The equation of state of the extended Hubbard model on the cross-linked ladder

Spin-½ electrons move on an infinite one-dimensional lattice with sites A and B in each cell. Each cell's bonds, with the far end's cell offset in brackets, are of three types:
  α (legs): A–A(1), B–B(1), with t = 1, V = 1
  β (rungs): A–B, with t = 2, V = 1
  γ (diagonals): A–B(1), B–A(1), with t = −0.3, V = 0.3
Each site has five bonds.

  H = Σ_bonds [−t T_ij + V n_i n_j] + Σ_sites U d_i,

with T_ij = Σ_σ (c†_iσ c_jσ + h.c.), n_i = n_i↑ + n_i↓ and d_i = n_i↑ n_i↓. Here U = 6. Let e(n) be the ground-state energy per site at n electrons per site. What do bounds on it prove about the chemical potential, the charge gap at n = 1/2 and phase separation?

Bounds are rounded outwards (lower ones down, upper ones up), and the lines' intercepts down; a tiny safety margin can shift even round values. Percentages come from the printed numbers.

Lower bounds come from Anderson's argument. In a symmetry-averaged state equivalent terms have equal means, so one cell of H − μ Σ n_i has the same mean as any cluster operator h with the same total coefficient for each type of term. That mean is at least the lowest level of h over all particle numbers. All sites are equivalent. The coefficients are optimized on the sites A0 B0 A1 B1, and then on A0 B0 A1 B1 A2 B2 A3 B3, there with T_ij and S_i·S_j allowed on further pairs (S_i the spin at i), in 4 s a point. Sites are named by position, so B1 is site B of cell 1. Upper bounds are from matrix-product states of bond dimension up to 56. The gap between the two is given relative to the energy that the upper bound gains over uncorrelated sites, filled at random so as to minimize just the on-site terms.

At n = 1/2, with sites numbered from 1 as listed, the coefficients on four sites, at μ = 0, round to
  h = −2(T_13 + T_24)/2 − 2(T_12 + T_34)/2 + 0.6(T_14 + T_23)/2 + 12(d_1 + d_2 + d_3 + d_4)/4 + 2(n_1 n_3 + n_2 n_4)/2 + (n_1 n_2 + n_3 n_4)/2 + 0.6(n_1 n_4 + n_2 n_3)/2.
With 0, 1, 2, … electrons the lowest levels are about 0.00, −1.70, −2.476, −1.14, 0.88, 4.90, 9.63, 17.50, 26.40. The proved minimum gives e ≥ −2.4756/2 ≥ −1.238.

The table's other lower bounds, including all those on 8 sites, come from separate certificates that are not shown. Unless stated otherwise, what follows uses the better lower bound in each row. Each certificate holds at every density, as a line of slope μ below e(n).
n | lower bound, 4 sites | lower bound, 8 sites | upper bound | uncorrelated sites | gap | the better bound's line
1/4 | −0.851 | −0.758 | −0.718 | 0.113 | 4.8% | −0.199 − 2.238n
1/2 | −1.238 | −0.961 | −0.912 | 0.450 | 3.6% | −1.127 + 0.332n
3/4 | −0.572 | −0.424 | −0.379 | 1.013 | 3.2% | −2.801 + 3.169n
1 | 0.440 | 0.637 | 0.645 | 1.800 | 0.69% | −5.554 + 6.191n
5/4 | 2.451 | 2.615 | 2.688 | 4.313 | 4.5% | −8.597 + 8.969n
3/2 | 4.812 | 5.258 | 5.359 | 7.050 | 6.0% | −13.099 + 12.238n
7/4 | 8.749 | 8.859 | 8.930 | 10.013 | 6.6% | −20.382 + 16.709n
Exactly, e(0) = 0 and e(2) = 13.2.

Since e is convex, its slopes on either side of n lie between those of any chords to a lower and a higher density. The best chords give:
  n = 1/4: μ ≥ (−0.758 − 0)/0.25 ≥ −3.04 and μ ≤ (−0.912 + 0.758)/0.25 ≤ −0.61
  n = 1/2: μ ≥ (−0.961 + 0.718)/0.25 ≥ −0.98 and μ ≤ (−0.379 + 0.961)/0.25 ≤ 2.33
  n = 3/4: μ ≥ (−0.424 + 0.912)/0.25 ≥ 1.95 and μ ≤ (0.645 + 0.424)/0.25 ≤ 4.28
  n = 1: μ ≥ (0.637 + 0.379)/0.25 ≥ 4.06 and μ ≤ (2.688 − 0.637)/0.25 ≤ 8.21
  n = 5/4: μ ≥ (2.615 − 0.645)/0.25 ≥ 7.88 and μ ≤ (5.359 − 2.615)/0.25 ≤ 10.98
  n = 3/2: μ ≥ (5.258 − 2.688)/0.25 ≥ 10.28 and μ ≤ (8.930 − 5.258)/0.25 ≤ 14.69
  n = 7/4: μ ≥ (8.859 − 5.359)/0.25 ≥ 14.00 and μ ≤ (13.2 − 8.859)/0.25 ≤ 17.37
The charge gap at n = 1/2, the jump of the slope, is at most 2.33 + 0.98 = 3.31. Chords cannot show that it is positive.

If two densities coexist, e is linear between them. That rules out these pairs, and any that enclose them:
  0 and 1/2: mixed with weights 1/2 and 1/2, they have energy at least −0.481, but e(1/4) ≤ −0.718;
  1/4 and 3/4: mixed with weights 1/2 and 1/2, they have energy at least −0.591, but e(1/2) ≤ −0.912;
  1/2 and 1: mixed with weights 1/2 and 1/2, they have energy at least −0.162, but e(3/4) ≤ −0.379;
  3/4 and 5/4: mixed with weights 1/2 and 1/2, they have energy at least 1.095, but e(1) ≤ 0.645;
  1 and 3/2: mixed with weights 1/2 and 1/2, they have energy at least 2.947, but e(5/4) ≤ 2.688;
  5/4 and 7/4: mixed with weights 1/2 and 1/2, they have energy at least 5.737, but e(3/2) ≤ 5.359;
  3/2 and 2: mixed with weights 1/2 and 1/2, they have energy at least 9.229, but e(7/4) ≤ 8.930.

At a given μ the density minimizes e − μn. A line a + sn and a trial value Φ of e − μn then require a + (s − μ)n ≤ Φ.
  At μ = 1.5 the state with n = 1/2 reaches −1.662, so n ≥ (−1.662 + 1.127)/(0.332 − 1.5) ≥ 0.45 and n ≤ (−1.662 + 2.801)/(3.169 − 1.5) ≤ 0.69.
  At μ = 5.5 the state with n = 1 reaches −4.855, so n ≥ (−4.855 + 2.801)/(3.169 − 5.5) ≥ 0.88 and n ≤ (−4.855 + 5.554)/(6.191 − 5.5) ≤ 1.02.
  At μ = 9 the state with n = 5/4 reaches −8.562, so n ≥ (−8.562 + 5.554)/(6.191 − 9) ≥ 1.07 and n ≤ (−8.562 + 13.099)/(12.238 − 9) ≤ 1.41.
  At μ = 13 the state with n = 3/2 reaches −14.141, so n ≥ (−14.141 + 8.597)/(8.969 − 13) ≥ 1.37 and n ≤ (−14.141 + 20.382)/(16.709 − 13) ≤ 1.69.